Lowest energy at 2 flux quanta per cell in an oblique lattice with plane group p1

A spinless charge in the infinite plane has H = (−i∇ − A)² + V, with

V = −0.1 C₁ − 0.05 C₂ − 0.1 C₃
C₁ = sin x
C₂ = cos y
C₃ = cos(x − y)

The coordinates are the phases bᵢ·r of the cell's reciprocal basis, so ∇² = ∂x² + 0.5∂x∂y + 1.25∂y², with energies in units of ħ²b₁²/2m. Reciprocal vectors G = (h, j) have integer entries, and |G|² = h² + 0.5hj + 1.25j². Lengths are in units of 1/b₁. The field B = curl A is uniform, and B times the cell's area is 2π × 2. Bound the bottom E₀ of the spectrum.

Bounds are rounded outwards (lower ones down, upper ones up) unless marked ≈, and the factors exp(−X/2) and √(1 − exp(−X)) below are rounded up. Percentages come from the printed numbers.

The cell's area is 4π²/√1.1875, so B ≈ 0.34687016, and without V the Landau levels are (2n + 1)B. Term by term V ≥ −(0.1×1 + 0.05×1 + 0.1×1) = −0.25, and subdividing the cell proves V ≥ v = −0.221. Hence E₀ ≥ B + v ≥ 0.1258. By the diamagnetic inequality, E₀ is also at least its value with no field, which plane waves put above −0.0089. To mix the two, let K = (−i∇ − A)² ≥ B and write H = 0.9K + (0.1K + V). The bracket is at least the bottom of −0.1∇² + V, which plane waves put above −0.0749. So E₀ ≥ 0.9B − 0.0749 ≥ 0.2372, better than either.

Let P project on the lowest Landau level. It turns a wave exp(iG·r) into exp(−X/2) times a unitary, with X = |G|²/2B. These are the waves of V and V²:

wave | G² | sum of coefficients' sizes ≤ | X | exp(−X/2) ≤
C₁ | 1 | 1 | 1.441 | 0.487
C₂ | 1.25 | 1 | 1.802 | 0.407
C₃ | 1.75 | 1 | 2.523 | 0.284
C₄ = cos x | 1 | 1 | 1.44 | 0.487
C₅ = sin y | 1.25 | 1 | 1.80 | 0.407
C₆ = sin(x − y) | 1.75 | 1 | 2.52 | 0.284
C₇ = sin(x + y) | 2.75 | 1 | 3.964 | 0.138
C₈ = cos 2x | 4 | 1 | 5.77 | 0.056
C₉ = sin(2x − y) | 4.25 | 1 | 6.13 | 0.047
C₁₀ = cos(x − 2y) | 5 | 1 | 7.21 | 0.028
C₁₁ = cos 2y | 5 | 1 | 7.21 | 0.028
C₁₂ = cos(2x − 2y) | 7 | 1 | 10.1 | 0.007

So ‖PVP‖ ≤ 0.1×0.487 + 0.05×0.407 + 0.1×0.284 = 0.09745. Each wave leaks out of the level with amplitude √(1 − exp(−X)), so the squared coupling to higher levels is at most (0.1×0.874 + 0.05×0.914 + 0.1×0.96)² ≤ 0.0525. It's also at most ‖PV²P‖, and
V² = 0.01125 + 0.005 C₄ + 0.01 C₅ + 0.005 C₆ + 0.005 C₇ − 0.005 C₈ + 0.01 C₉ + 0.005 C₁₀ + 0.00125 C₁₁ + 0.005 C₁₂
makes that at most 0.01125 + 0.005×0.487 + 0.01×0.407 + 0.005×0.284 + 0.005×0.138 + 0.005×0.056 + 0.01×0.047 + 0.005×0.028 + 0.00125×0.028 + 0.005×0.007 ≤ 0.0209. The two blocks of H are at least B − 0.09745 ≥ 0.24942 and 3B + v ≥ 0.81961. The 2×2 matrix with that diagonal and squared coupling 0.0209 gives E₀ ≥ 0.2148, which is no improvement. From above, the level's Gaussian state damps each wave by exp(−X). Centred at (1/2, 1/6)π, where C₁ ≈ 1.000, C₂ ≈ 0.866 and C₃ ≈ 0.500, it gives E₀ ≤ 0.3121.

The unitaries for (1, 0) and (0, 1) commute up to exp(±2πi × 1/2), so they reduce to 2×2 clock and shift matrices, times phases exp(iθ₁) and exp(iθ₂). Now let P keep N levels. At each θ, Ritz's method gives an upper bound. Any E < (2N + 1)B + v is a lower one if no eigenvalue falls below it on subtracting [PV²P − (PVP)²]/[(2N + 1)B + v − E] (Schur). The best state's energy is stationary in θ, so a grid of half-spacing δ misses it by at most ½Σ|V(G)|(|h| + |j|)²δ² ≈ 0.275δ², an allowance that the lower bounds include.

N | (2N + 1)B + v | E₀ ≥ | E₀ ≤ | width/(B − E₀) | allowance for θ | time
1 | 0.82 | 0.2736 | 0.2906 | 27% | 0.00023 | 0.3 s
2 | 1.51 | 0.2831 | 0.2888 | 9.2% | 2.6×10⁻⁵ | 0.7 s
4 | 2.90 | 0.28481 | 0.28565 | 1.4% | 2.9×10⁻⁶ | 0.8 s
8 | 5.68 | 0.284942 | 0.284954 | 0.019% | 2.9×10⁻⁶ | 1.2 s
32 | 22.33 | 0.2849428 | 0.2849458 | 0.0048% | 2.9×10⁻⁶ | 4.6 s

So 0.2849428 ≤ E₀ ≤ 0.2849458, and the lattice lowers the energy by between 0.0619243 and 0.0619274. The lowest level's upper bound alone finds 91% of the proved 0.0619243. At other fields:

flux quanta | B | E₀ | B − E₀
0 | 0 | [−0.0089, −0.0088] | [0.0088, 0.0089]
1 | 0.17344 | [0.1316, 0.1318] | [0.0416, 0.0419]
2 | 0.34687016 | [0.2849428, 0.2849458] | [0.0619243, 0.0619274]
4 | 0.69374 | [0.5963, 0.5965] | [0.0972, 0.0975]